Matching powers in a factorization for a sech-type well on the line

(a) A particle on the line has H = −d²/dx² + V with V = (9/4) sech²x − (1/2) sech⁴x − 3 sech⁶x − (3/4) sech⁸x − (1/4) sech¹⁰x (ħ²/2m = 1). E₀ is its lowest energy. Choose the factorization so as to cancel as much of V as possible. Does it give E₀ exactly?
(b) As in (a), with V = (5/4) sech²x − (3/2) sech⁴x − 4 sech⁶x − (3/4) sech⁸x − (1/4) sech¹⁰x.
(c) As in (a), with V = −4 sech²x − 3 sech⁴x − (11/2) sech⁶x − (3/4) sech⁸x − (1/4) sech¹⁰x.

Bounds are rounded outwards (lower ones down, upper ones up). Percentages come from the rounded numbers as printed.

(a) The ground state has no node, so work among even states. Put y = sech²x ∈ (0, 1], so that y′ = −2y tanh x, tanh²x = 1 − y and V = 9y/4 − y²/2 − 3y³ − 3y⁴/4 − y⁵/4.

For real W(x), integrating ‖ψ′ + Wψ‖² by parts gives H = A†A + U, with A = d/dx + W and U = V + W′ − W². As A†A ≥ 0, E₀ ≥ inf U, and a number lies under U if the difference can be written with no negative term. Take W = (k + by + ay²) tanh x, and cancel the coefficients in U of
  y⁵: a² − 1/4 = 0, take a = 1/2
  y⁴: −a² + 2ab − 3/4 = b − 1 = 0, so b = 1
  y³: −2ab + 2ak + b² + 5a − 3 = k − 1/2 = 0, so k = 1/2

With W = (1/2 + y + y²/2) tanh x,
  W′ = −3y/2 + y² + 5y³/2 and W² = 1/4 + 3y/4 + y²/2 − y³/2 − 3y⁴/4 − y⁵/4
  U = −1/4
is constant. A annihilates χ = exp(−∫W), and W → 1/2 as x → ∞, so χ is normalizable. So E₀ = −1/4 exactly.

For comparison: take ψ = (1 + y)φ with φ = (sech x)^(1/2), so that ψ′/φ = (−1/2 − 5y/2) tanh x. Averaging over the normalized φ², ⟨yⁿ⁺¹⟩/⟨yⁿ⟩ = (2n + 1)/(2(n + 1)), so ⟨y⟩ = 1/2, ⟨y²⟩ = 3/8, ⟨y³⟩ = 5/16, ⟨y⁴⟩ = 35/128, ⟨y⁵⟩ = 63/256, ⟨y⁶⟩ = 231/1024 and ⟨y⁷⟩ = 429/2048. Then
  norm = ⟨1 + 2y + y²⟩ = 1 + 1 + 3/8 = 19/8
  kinetic = ⟨1/4 + 9y/4 + 15y²/4 − 25y³/4⟩ = 1/4 + 9/8 + 45/32 − 125/64 = 53/64
  potential = ⟨9y/4 + 4y² − 7y³/4 − 29y⁴/4 − 19y⁵/4 − 5y⁶/4 − y⁷/4⟩ = 9/8 + 3/2 − 35/64 − 1015/512 − 1197/1024 − 1155/4096 − 429/8192 = −11531/8192
and E₀ ≤ (53/64 − 11531/8192)/(19/8) = −4747/19456 < −0.2439. That is too high by 2.4% of the binding energy.

(b) Put y = sech²x ∈ (0, 1], so that y′ = −2y tanh x, tanh²x = 1 − y and V = 5y/4 − 3y²/2 − 4y³ − 3y⁴/4 − y⁵/4.

Take W = (k + by + ay²) tanh x, and cancel the coefficients in U of
  y⁵: a² − 1/4 = 0, take a = 1/2
  y⁴: −a² + 2ab − 3/4 = b − 1 = 0, so b = 1
  y³: −2ab + 2ak + b² + 5a − 4 = k − 3/2 = 0, so k = 3/2

With W = (3/2 + y + y²/2) tanh x,
  W′ = −y/2 + y² + 5y³/2 and W² = 9/4 + 3y/4 − y²/2 − 3y³/2 − 3y⁴/4 − y⁵/4
  U = −9/4
is constant. A annihilates χ = exp(−∫W), and W → 3/2 as x → ∞, so χ is normalizable. So E₀ = −9/4 exactly.

For comparison: take ψ = φ = (sech x)^(5/2), so that ψ′/φ = −(5/2) tanh x. Averaging over the normalized φ², ⟨yⁿ⁺¹⟩/⟨yⁿ⟩ = (2n + 5)/(2(n + 3)), so ⟨y⟩ = 5/6, ⟨y²⟩ = 35/48, ⟨y³⟩ = 21/32, ⟨y⁴⟩ = 77/128 and ⟨y⁵⟩ = 143/256. Then
  kinetic = ⟨25/4 − 25y/4⟩ = 25/4 − 125/24 = 25/24
  potential = ⟨5y/4 − 3y²/2 − 4y³ − 3y⁴/4 − y⁵/4⟩ = 25/24 − 35/32 − 21/8 − 231/512 − 143/1024 = −10039/3072
and E₀ ≤ 25/24 − 10039/3072 = −6839/3072 < −2.226. That is too high by 1.1% of the binding energy.

(c) Put y = sech²x ∈ (0, 1], so that y′ = −2y tanh x, tanh²x = 1 − y and V = −4y − 3y² − 11y³/2 − 3y⁴/4 − y⁵/4.

Take W = (k + by + ay²) tanh x, and cancel the coefficients in U of
  y⁵: a² − 1/4 = 0, take a = 1/2
  y⁴: −a² + 2ab − 3/4 = b − 1 = 0, so b = 1
  y³: −2ab + 2ak + b² + 5a − 11/2 = k − 3 = 0, so k = 3

With W = (3 + y + y²/2) tanh x,
  W′ = y + y² + 5y³/2 and W² = 9 − 3y − 2y² − 3y³ − 3y⁴/4 − y⁵/4
  U = −9
is constant. A annihilates χ = exp(−∫W), and W → 3 as x → ∞, so χ is normalizable. So E₀ = −9 exactly.

For comparison: take ψ = φ = sech⁴x, so that ψ′/φ = −4 tanh x. Averaging over the normalized φ², ⟨yⁿ⁺¹⟩/⟨yⁿ⟩ = 2(n + 4)/(2n + 9), so ⟨y⟩ = 8/9, ⟨y²⟩ = 80/99, ⟨y³⟩ = 320/429, ⟨y⁴⟩ = 896/1287 and ⟨y⁵⟩ = 14336/21879. Then
  kinetic = ⟨16 − 16y⟩ = 16 − 128/9 = 16/9
  potential = ⟨−4y − 3y² − 11y³/2 − 3y⁴/4 − y⁵/4⟩ = −32/9 − 80/33 − 160/39 − 224/429 − 3584/21879 = −235600/21879
and E₀ ≤ 16/9 − 235600/21879 = −21856/2431 < −8.9905. That is too high by 0.21% of the zero-point energy (4.50).